Exactly solvable pieces for the spin-5/2 Heisenberg model on a modulated simple cubic lattice, J = (1/3, 1)

Spins 5/2 sit on an infinite simple cubic lattice with a periodic pattern of couplings. Its 3D cell has three sites (A1 to A3), and A3(0,0,1) is A3 shifted by (0,0,1) cells. Each cell's nine bonds form two symmetry classes:
class 1, J₁ = 1/3: A1–A2, A1–A3, A2–A3(0,0,1) (making chains)
class 2, J₂ = 1: A1–A2(1,0,0), A1–A2(1,−1,0), A1–A3(0,−1,0), A1–A3(1,−1,0), A2–A3(−1,0,1), A2–A3(0,−1,1) (making a connected net)
H = Σ J Sᵢ·Sⱼ counts each bond once, with ħ = 1. Bound the ground-state energy per site, e.

Decimal bounds are rounded outwards (lower ones down, upper ones up). Gaps and percentages come from the printed numbers.

Let cₖ be the mean of ⟨S·S⟩ over class k. The classes have 1 and 2 bonds per site, so e = (1/3)c₁ + 2c₂. An operator inequality on a small piece, averaged over its symmetry copies, constrains c₁ and c₂ in any state. Minimizing e under such constraints gives a lower bound. A piece's sites are numbered as listed, and a sum of spins shares its letter with its quantum number.

Single bonds allow −35/4 ≤ c₁, c₂ ≤ 25/4, so e ≥ −245/12, with the optimum c = (−35/4, −35/4).

Stars.
(a) On the four-arm star {A1, A2(1,0,0), A3(0,−1,0), A2(1,−1,0), A3(1,−1,0)}, K = S₂+S₃+S₄+S₅ and T = S₁+K give S₁·K = (1/2)T(T+1) − (1/2)K(K+1) − 35/8, with minimum −55/2 at (K, T) = (10, 15/2) (next −25 at (9, 13/2), then −45/2 at (8, 11/2)). Its four bonds of class 2 give 4c₂ ≥ −55/2, which the last optimum's −35 violates.
(b) On the six-arm star {A1, A2, A3, A2(1,0,0), A3(0,−1,0), A2(1,−1,0), A3(1,−1,0)}, K = S₂+…+S₇ and T = S₁+K give S₁·K = (1/2)T(T+1) − (1/2)K(K+1) − 35/8, with minimum −40 at (K, T) = (15, 25/2) (next −75/2 at (14, 23/2), then −35 at (13, 21/2)). Its bonds 1–2, 1–3 (class 1) and 1–4, 1–5, 1–6, 1–7 (class 2) give 2c₁ + 4c₂ ≥ −40, which the last optimum's −105/2 violates.
By (a) and (b), e = (1/3)(4c₂) + (1/6)(2c₁ + 4c₂) ≥ −55/6 − 20/3 = −95/6, now at c = (−25/4, −55/8).

Complete multipartite pieces.
(c) On the square {A1, A1(1,0,0), A2(1,0,0), A3(1,−1,0)} (opposite corners first), K = S₁+S₂, L = S₃+S₄ and T = K+L give K·L = (1/2)T(T+1) − (1/2)L(L+1) − (1/2)K(K+1), with minimum −30 at (K, L, T) = (5, 5, 0) (next −29 at (5, 5, 1)). Its bonds 2–3 (class 1) and 1–3, 1–4, 2–4 (class 2) give c₁ + 3c₂ ≥ −30, which the last optimum's −215/8 satisfies.
They gain nothing, as c = (−25/4, −55/8) still satisfies both inequalities kept for these pieces. The other is 2c₁ + 2c₂ ≥ −30, from equal weights on the square {A1, A2(0,0,−1), A3, A3(0,−1,0)} (opposite corners first).

Trial states give upper bounds.
Put A2 and A3 down and A1 up, reversing with each step along the third axis. Then 3 of 3 and 6 of 6 bonds are antiparallel, so c = (−25/4, −25/4) and e ≤ −175/12 < −14.5833.
On each antiparallel bond of class 2, with i up and j down, now apply exp(−2iθ SˣᵢSʸⱼ), and write s = sin θ, u = cos θ. These gates commute, and a partner of spin S shortens a site's mean spin by u^(2S). Summing 2S over a site's partners gives m = 20. With g = uᵐ⁻¹, a gated bond's ⟨S·S⟩ is multiplied by gᵢgⱼ + s(gᵢ + gⱼ), and any other's by u^(2S) for each partner that its ends don't share:
  c₁ = −(25/4)u⁴⁰
  c₂ = −(25/4)u³⁸ − (25/2)su¹⁹
At s = 0.04, c ≈ (−6.05301, −6.55516) and e ≤ −15.1279.

Each row keeps the pieces above it, except in the last column. Gaps run from the exact fractions above to the −15.1279 of the gated state, relative to its magnitude.
pieces added | inequalities kept for these pieces (the strongest for each left side) | e ≥ | gap | e ≥ from these and single bonds
single bonds | 4 | −20.4167 | 35% | −20.4167
stars | 6 | −15.8334 | 4.7% | −15.8334
complete multipartite pieces | 2 | −15.8334 | 4.7% | −18.7500
The last column also rests on:
  for complete multipartite pieces, e = c₂ + (1/3)(c₁ + 3c₂) ≥ −35/4 − 10 = −75/4
Of the inequalities kept in all rows together, four aren't printed above, as no bound in the table needs them.

So −15.8334 ≤ e ≤ −15.1279. The gated state leaves slack 1.2794 in (a) and 1.6733 in (b). Multiplied by 1/3 and 1/6, that is 60% and 40% of the gap of 0.7055. With e ≤ −15.1279, single bonds and the lettered inequalities force −7.309 ≤ c₁ ≤ −4.133; −6.875 ≤ c₂ ≤ −6.345. Separable pairs have c₂ ≥ −25/4, so there are entangled bonds in class 2.

Varying J₁ alone also uses:
  2c₁ + 2c₂ ≥ −55/2, from equal weights on the four-arm star {A1, A2, A3, A2(1,0,0), A3(0,−1,0)}
The bound is then a broken line:
J₁ | optimal c | e ≥
0 to 1 | (−25/4, −55/8) | −55/4 − (25/4)J₁
1 to 2 | (−15/2, −25/4) | −25/2 − (15/2)J₁